Handy–Bessis bounds for a superconducting island with Josephson energy −2 cos φ + 30 cos 2φ − 10 cos 3φ

A superconducting island has H = 4n² + V in units of its charging energy e²/2C, with V = −2 cos φ + 30 cos 2φ − 10 cos 3φ. The phase φ has period 2π, and n = −i d/dφ counts Cooper pairs, with no cut-off. V has local minima of −32.9 at φ ≈ ±1.77; a local maximum of 18.0 at φ = 0; a local maximum of 42.0 at φ = π. Bound the lowest level, E₀.

Bounds, including derived ones, are rounded outwards (lower ones down, upper ones up). Widths come from the printed numbers, and keep two significant digits.

The lowest state has no node, so cₜ = ∫ψ cos tφ dφ are the moments of a positive measure. For a test function h, (H − E)h = R with
  R = −4h″ + (−2 cos φ + 30 cos 2φ − 10 cos 3φ − E)h.
At E = E₀, ∫Rψ dφ = 0. Taking h = cos tφ gives
  −5cₜ₊₃ + 15cₜ₊₂ − cₜ₊₁ + [4t² − E]cₜ − cₜ₋₁ + 15cₜ₋₂ − 5cₜ₋₃ = 0
With c₀ = 1, in terms of E, c₁ and c₂,
  c₃ = −0.1E − 0.2c₁ + 3c₂
  c₄ = −0.2 − 0.3E + 3.2c₁ − 0.2Ec₁ + 7.8c₂
  c₅ = 2.4 − 0.88E + 8.44c₁ − 0.6Ec₁ + 26c₂ − 0.2Ec₂
  c₆ = 6.24 − 3.3E + 0.02E² + 26.24c₁ − 1.72Ec₁ + 97.84c₂ − 1.2Ec₂
  c₇ = 15.68 − 13.504E + 0.12E² + 117.032c₁ − 8.24Ec₁ + 0.04E²c₁ + 390.56c₂ − 5.12Ec₂

Their Toeplitz matrix must be positive. Where that fails, some h has R > 0, which the integral above forbids at E₀. At E = −18,
  h = 11 − 3 cos φ − 9 cos 2φ + 2 cos 3φ + 2 cos 4φ − cos 5φ
  h″ = 3 cos φ + 36 cos 2φ − 18 cos 3φ − 32 cos 4φ + 25 cos 5φ
  R = 56 − 59 cos φ + 75 cos 2φ − 55 cos 3φ + 43 cos 4φ − 45 cos 5φ + 21 cos 6φ − 25 cos 7φ + 5 cos 8φ
R is positive, with minimum 1.7 at φ ≈ ±2.44. As h > 0 too, the local energy E + R/h exceeds E, and E₀ > −18 (Barta).
At E = −16.9,
  h = 103.8 − 20 cos φ − 107 cos 2φ + 25.4 cos 3φ + 19 cos 4φ − 8 cos 5φ − cos 6φ + cos 7φ
  h″ = 20 cos φ + 428 cos 2φ − 228.6 cos 3φ − 304 cos 4φ + 200 cos 5φ + 36 cos 6φ − 49 cos 7φ
  R = 42.22 + 2.4 cos φ + 13.3 cos 2φ − 21.34 cos 3φ − 5.3 cos 4φ − 22.2 cos 5φ + 4.1 cos 6φ − 1.1 cos 7φ + 24 cos 8φ + 20 cos 9φ − 5 cos 10φ
R is positive, with minimum 1.0 at φ ≈ ±1.17. Also h > 0, so E₀ > −16.9.
At E = −15,
  h = −10 + cos φ + 12 cos 2φ − 2.4 cos 3φ − 2.3 cos 4φ + cos 5φ
  h″ = −cos φ − 48 cos 2φ + 21.6 cos 3φ + 36.8 cos 4φ − 25 cos 5φ
  R = 41 − 42.5 cos φ + 28.9 cos 2φ − 2.1 cos 3φ − 5.3 cos 4φ + 21.3 cos 5φ − 23.5 cos 6φ + 26.5 cos 7φ − 5 cos 8φ
R is positive, with minimum 1.0 at φ ≈ ±1.28. Here h changes sign at φ ≈ ±2.99. Kept only where h < 0, so that hR < 0, the test function is a trial state of energy below E, so E₀ < −15.
At E = −16.5,
  h = −89.7 + 20 cos φ + 96 cos 2φ − 23 cos 3φ − 17 cos 4φ + 7 cos 5φ + 0.8 cos 6φ − cos 7φ
  h″ = −20 cos φ − 384 cos 2φ + 207 cos 3φ + 272 cos 4φ − 175 cos 5φ − 28.8 cos 6φ + 49 cos 7φ
  R = 54.95 + 53.4 cos φ + 42 cos 2φ + 11.5 cos 3φ + 4.5 cos 4φ − 8.3 cos 5φ − 17.6 cos 6φ − 23.3 cos 7φ − 22 cos 8φ − 19 cos 9φ + 5 cos 10φ
R is positive, with minimum 1.6 at φ ≈ ±2.16. Here h < 0, so the local energy E + R/h is below E, and E₀ < −16.5.
The table has the best bounds found as more moments are used, each with an exactly checked h. Diagonalization guides the search for E. The interval's width is relative to the first excitation energy, E₁ − E₀ ≈ 0.0957.

moments up to | largest parity block | E₀ | width | seconds
harmonic 4 | 3 | [−32.370, 19.840] | 550 | 0.03
harmonic 6 | 4 | [−23.808, 0.580] | 250 | 0.03
harmonic 8 | 5 | [−17.755, −15.273] | 26 | 0.04
harmonic 10 | 6 | [−16.832, −16.570] | 2.7 | 0.04
harmonic 12 | 7 | [−16.732, −16.676] | 0.59 | 0.04
harmonic 14 | 8 | [−16.7065, −16.7018] | 0.049 | 0.06
harmonic 16 | 9 | [−16.70422, −16.70406] | 0.0017 | 0.08
harmonic 20 | 11 | [−16.70413907, −16.70413879] | 2.9×10⁻⁶ | 0.1

E₀ is concave in the coefficient of cos 2φ in V, with slope ⟨cos 2φ⟩. The same method gives E₀ ≥ −15.98490339 at 29 and E₀ ≥ −17.42851735 at 31. The chords to E₀ ≤ −16.70413879 at 30 put ⟨cos 2φ⟩ in [−0.7244, −0.7192], and diagonalization gives −0.7219.

Let E* be the lowest level for V = −cos φ + 30 cos 2φ − 10 cos 3φ. With test functions h,
  R = −4h″ + (−cos φ + 30 cos 2φ − 10 cos 3φ − E)h
  −5cₜ₊₃ + 15cₜ₊₂ − 0.5cₜ₊₁ + [4t² − E]cₜ − 0.5cₜ₋₁ + 15cₜ₋₂ − 5cₜ₋₃ = 0
  c₃ = −0.1E − 0.1c₁ + 3c₂
  c₄ = −0.1 − 0.3E + 3.5c₁ − 0.2Ec₁ + 7.9c₂
  c₅ = 2.7 − 0.89E + 9.41c₁ − 0.6Ec₁ + 26.6c₂ − 0.2Ec₂
At E = −17,
  h = 92.54 − 18.4 cos φ − 93.8 cos 2φ + 24.4 cos 3φ + 17 cos 4φ − 7 cos 5φ − 0.6 cos 6φ + cos 7φ
  h″ = 18.4 cos φ + 375.2 cos 2φ − 219.6 cos 3φ − 272 cos 4φ + 175 cos 5φ + 21.6 cos 6φ − 49 cos 7φ
  R = 53.38 + 41.96 cos φ + 59.8 cos 2φ + 28.2 cos 3φ + 39.3 cos 4φ + 22.8 cos 5φ + 39.4 cos 6φ + 23.3 cos 7φ + 25.5 cos 8φ + 18 cos 9φ − 5 cos 10φ
R is positive, with minimum 0.85 at φ ≈ ±1.82. Also h > 0, so E* > −17.
At E = −16.64,
  h = −87.8 + 21 cos φ + 94 cos 2φ − 23.5 cos 3φ − 16.6 cos 4φ + 7 cos 5φ + 0.6 cos 6φ − cos 7φ
  h″ = −21 cos φ − 376 cos 2φ + 211.5 cos 3φ + 265.6 cos 4φ − 175 cos 5φ − 21.6 cos 6φ + 49 cos 7φ
  R = 56.008 + 49.74 cos φ + 46.41 cos 2φ + 19.26 cos 3φ − 11.374 cos 4φ − 13.02 cos 5φ − 38.116 cos 6φ − 24.94 cos 7φ − 25.5 cos 8φ − 18 cos 9φ + 5 cos 10φ
R is positive, with minimum 4.3 at φ ≈ ±1.52. Here h < 0, so the local energy E + R/h is below E, and E* < −16.64.
Moments up to harmonic 20 put E* in [−16.83814579, −16.83814551], and E* − E₀ in [−0.13400700, −0.13400644].